Temple and Schur bounds for Mn₂Ni₂ as a cubane

Sites 1, 4 are Mn²⁺ (s = 5/2); sites 2, 3 are Ni²⁺ (s = 1). H = Σ J Sᵢ·Sⱼ over 6 bonds (model values, cm⁻¹):
J = 10 on 2–3
J = 5 on 3–4
J = 4 on 1–2, 1–3, 2–4
J = 2 on 1–4
Bound E(S), the lowest energy of total spin S, and find the ground state's spin.

Bounds are rounded outwards (lower ones down, upper ones up), and the squared elements w and the terms of Schur's sum are rounded up. Errors and differences come from the printed numbers.

With S(…) summing spins, H is H₀ = 2 S₁·S₄ + 10 S₂·S₃ + 4 S(1,4)·S(2,3) plus V = S₃·S₄. If S(1,4) and S(2,3) have spins a and b, H₀ has Kambe's levels ε = −a(a+1) + 3 b(b+1) + 2 S(S+1) − 37.5. Also S₃·S₄ ≥ −1×(5/2 + 1) = −3.5.

By Weyl, a sector's nth level is at least its nth ε − 3.5; ρ is this bound for n = 2. Its first Kambe state has ⟨H⟩ = η ≥ E, where each bond of V adds J × projection factors × the dot product of the groups it joins. V's squared elements w to other states follow from 6j symbols, and only nonzero ones are listed. Temple gives E ≥ η − Σw/(ρ − η) if η < ρ. The Schur complement gives E ≥ L if L < ρ and Σ w/(ε − 3.5 − L) ≤ η − L.

S = 0, 3 multiplets: (a, b) = (0, 0) at ε = −37.5, (1, 1) at −33.5, (2, 2) at −25.5.
  η = −37.5 + 0 = −37.5, and ρ = −37.
  To (1, 1) at −33.5: w < 5.834
  Temple: E ≥ −37.5 − 5.834/0.5 ≥ −49.17, worse than Weyl's −41.
  Schur: L = −39.68 works, as 5.834/2.68 ≤ 2.177 ≤ 2.18.

S = 1, 7 multiplets: (a, b) = (1, 0) at ε = −35.5, (2, 1) at −33.5, (1, 1) at −29.5, (0, 1) at −27.5, …
  η = −35.5 + 0 = −35.5, and ρ = −37.
  To (2, 1) at −33.5: w < 3.556
  To (1, 1) at −29.5: w < 0.3334
  To (0, 1) at −27.5: w < 1.945
  Temple fails, as η ≥ ρ.
  Schur: L = −38.39 works, as 3.556/1.39 + 0.3334/5.39 + 1.945/7.39 ≤ 2.559 + 0.062 + 0.264 = 2.885 ≤ 2.89.

Diagonalization certifies −38.781 ≤ E(0) ≤ −38.780. Errors from that upper end, relative to η − E ≈ −37.5 + 38.78 = 1.28, with Schur and Ritz keeping the lowest Kambe states exactly:
  Weyl: ≥ −41 (173%)
  Temple: ≥ −49.17 (812%)
  1 state: ≥ −39.68 (70%), ≤ −37.5 (100%)
  2 states: ≥ −38.791 (0.86%), ≤ −38.732 (3.8%)
Second-order perturbation theory, −37.5 − 5.834/4 ≈ −38.96, is too low by 14% of η − E.

For other spins Weyl gives E(2) ≥ −35 from (2, 0), E(3) ≥ −31 from (4, 1), E(4) ≥ −25 from (5, 1), and no less for the rest. So S = 0 is lowest, by between −38.39 + 38.78 = 0.39 and −35.5 + 38.781 = 3.281 cm⁻¹.